Bounds on the magnetization curve of the spin-1 Heisenberg antiferromagnet on a modulated honeycomb lattice, J = (1, 2/3, 1, 1/3)

Spins 1 sit on an infinite honeycomb lattice with a periodic pattern of couplings. Its 2D cell has six sites (A1, A2, B1, B2, C1, C2), and C1(1,0) is C1 shifted by (1,0) cells. Each cell's nine bonds form four symmetry classes:
class 1, J₁ = 1: A1–B1, A2–B2 (making dimers)
class 2, J₂ = 2/3: A1–C1, A1–C1(1,0), A2–C2, A2–C2(1,0) (making chains)
class 3, J₃ = 1: B1–B2, B1–B2(−1,0) (making chains)
class 4, J₄ = 1/3: C1–C2(0,−1) (making dimers)
H = Σ J Sᵢ·Sⱼ − h Σ Sᶻᵢ counts each bond once, with ħ = 1. Bound the ground-state energy per site e at every h ≥ 0, and the field h* at which all spins become polarized.

Decimal bounds and ranges are rounded outwards (lower ends down, upper ends up). Gaps and the trial energy's size come from the rounded bounds.

Let c₁, c₂, c₃, c₄ be the mean of ⟨S·S⟩ over each class, and m that of ⟨Sᶻ⟩, which by site letter is m = (1/3)m(A) + (1/3)m(B) + (1/3)m(C). Then e = (1/3)c₁ + (4/9)c₂ + (1/3)c₃ + (1/18)c₄ − hm. A piece with total spin T has Tᶻ ≤ T, so any rising line under its levels, plotted against T, is an operator inequality in Tᶻ. Averaged over the piece's symmetry copies, it holds for these means in any state. S₁, S₂, … are a piece's spins as listed, and a sum of spins shares its letter with its quantum number.

The bond A1–B1 has levels −2, −1, 1 at T = 0, 1, 2, so c₁ ≥ max[−2, m(A) + m(B) − 2, 2m(A) + 2m(B) − 3].
The bond A1–C1 likewise gives c₂ ≥ max[−2, m(A) + m(C) − 2, 2m(A) + 2m(C) − 3].
The bond B1–B2 likewise gives c₃ ≥ max[−2, 2m(B) − 2, 4m(B) − 3].
The bond C1–C2(0,−1) likewise gives c₄ ≥ max[−2, 2m(C) − 2, 4m(C) − 3].
(a) On the three-arm star {A1, B1, C1, C1(1,0)}, K = S₂+S₃+S₄ and T = S₁+K give S₁·K = (1/2)T(T+1) − (1/2)K(K+1) − 1. Its lowest level for each T is −2, −3, −4, −1, 3 at T = 0, 1, 2, 3, 4, and Tᶻ averages to m(A) + m(B) + 2m(C). So
  c₁ + 2c₂ ≥ max[−4, 3m(A) + 3m(B) + 6m(C) − 10, 4m(A) + 4m(B) + 8m(C) − 13].
(b) The three-arm star {B1, A1, B2, B2(−1,0)} has the levels of (a), and Tᶻ averages to m(A) + 3m(B). So
  c₁ + 2c₃ ≥ max[−4, 3m(A) + 9m(B) − 10, 4m(A) + 12m(B) − 13].
(c) On the two-arm star {A1, C1, C1(1,0)}, K = S₂+S₃ and T = S₁+K give S₁·K = (1/2)T(T+1) − (1/2)K(K+1) − 1. Its lowest level for each T is −2, −3, −1, 2 at T = 0, 1, 2, 3, and Tᶻ averages to m(A) + 2m(C). So
  2c₂ ≥ max[−3, 2m(A) + 4m(C) − 5, 3m(A) + 6m(C) − 7].

Minimizing e under these, with c₁ ≤ 1, c₂ ≤ 1, c₃ ≤ 1, c₄ ≤ 1, |m(A)| ≤ 1, |m(B)| ≤ 1 and |m(C)| ≤ 1, gives a broken line:
h | optimal c₁, c₂, c₃, c₄ | optimal m(A), m(B), m(C) | e ≥
0 to 2/9 | −1, −3/2, −3/2, −2 | 1/2, 1/4, 0 | −29/18 − (1/4)h
2/9 to 1 | −8/7, −10/7, −10/7, −2 | 4/7, 2/7, 0 | −101/63 − (2/7)h
1 to 13/6 | −10/7, −9/7, −9/7, −1 | 3/14, 5/14, 1/2 | −193/126 − (5/14)h
13/6 to 3 | −6/5, −1, −7/5, −1 | 1/2, 3/10, 1/2 | −41/30 − (13/30)h
3 to 10/3 | −1, −1, −1, −1 | 1/2, 1/2, 1/2 | −7/6 − (1/2)h
10/3 to 38/9 | −1, −1/2, −1, 0 | 1/2, 1/2, 3/4 | −8/9 − (7/12)h
38/9 to 6 | 0, 1, −1, 1 | 1, 1/2, 1 | 1/6 − (5/6)h
above 6 | 1, 1, 1, 1 | 1, 1, 1 | 7/6 − h
As e is concave in h, and its slope is at least −1, only the corners need proof, each by a positive combination of the inequalities. For example:
  h = 0: e = (1/18)c₄ + (1/6)(c₁ + 2c₂) + (1/6)(c₁ + 2c₃) + (1/9)c₂ ≥ −1/9 − 2/3 − 2/3 − 1/6 = −29/18
  h = 3: e = (1/3)(c₁ − m(A) − m(B)) + (1/9)(c₂ − m(A) − m(C)) + (2/9)(c₂ − 2m(A) − 2m(C)) + (1/3)(c₃ − 2m(B)) + (1/18)(c₄ − 4m(C)) + (1/9)(c₂ − m(A) − 2m(C)) ≥ −2/3 − 2/9 − 2/3 − 2/3 − 1/6 − 5/18 = −8/3
  h = 6: e = (4/9)(−m(A)) + (8/9)(−m(C)) + (1/3)(c₁ − 2m(A) − 2m(B)) + (4/9)(c₂ − 2m(A) − 2m(C)) + (1/3)(c₃ − 4m(B)) + (1/18)(c₄ − 4m(C)) ≥ −4/9 − 8/9 − 1 − 4/3 − 1 − 1/6 = −29/6

Trial states give upper bounds. In the cone state the spins have azimuth 0° at A1, 180° at A2, 180° at B1, 0° at B2, 180° at C1, 0° at C2 in every cell, and one polar angle θ. So e ≤ −(7/6) sin²θ + (7/6) cos²θ − h cos θ, which is least at cos θ = (3/14)h, up to 1.
State 1 has A1, B2 and C2 down and the rest up: c₁ = −1, c₂ = −1, c₃ = −1, c₄ = −1 and m = 0, so e ≤ −7/6.
State 2 has all spins up: c₁ = 1, c₂ = 1, c₃ = 1, c₄ = 1 and m = 1, so e ≤ 7/6 − h.

The pieces are added one at a time below. Gaps are relative to 1.166, the size of the trial energy at h = 0. The last column is what the inequalities allow once e is at most the trial energy, before that is rounded.
h | e ≥ from bonds | with (a) | with (b) | with (c) | e ≤ | gap | m over its saturated value
0 | −2.334 | −1.889 | −1.667 | −1.612 | −1.166 (state 1) | 38% | ≤ 0.50
1 | −2.334 | −2.075 | −1.889 | −1.889 | −1.273 (cone) | 53% | ≤ 0.65
2 | −2.389 | −2.389 | −2.256 | −2.247 | −1.595 (cone) | 56% | ≤ 0.80
3 | −2.723 | −2.723 | −2.703 | −2.667 | −2.130 (cone) | 46% | 0.17 to 0.91
4 | −3.278 | −3.278 | −3.278 | −3.223 | −2.880 (cone) | 29% | 0.33 to 0.98
5 | −4.000 | −4.000 | −4.000 | −4.000 | −3.833 (state 2) | 14% | 0.61 to 1.00

Above h = 6 the lower bound equals the polarized state's energy, so h* ≤ 6. The cone is lower than that state up to h = 14/3. Small tilts εu, with u = −2, 2, 5, −5, 1, −1 on A1, A2, B1, B2, C1, C2, do better. As Σ(uᵢ − uⱼ)² is 98, 36, 200 and 4 by class, they change a cell's energy by ε²/2 times hΣSᵢuᵢ² − ΣJSᵢSⱼ(uᵢ − uⱼ)² = 60h − 970/3, which is negative for h < 97/18. So 5.388 ≤ h* ≤ 6.000.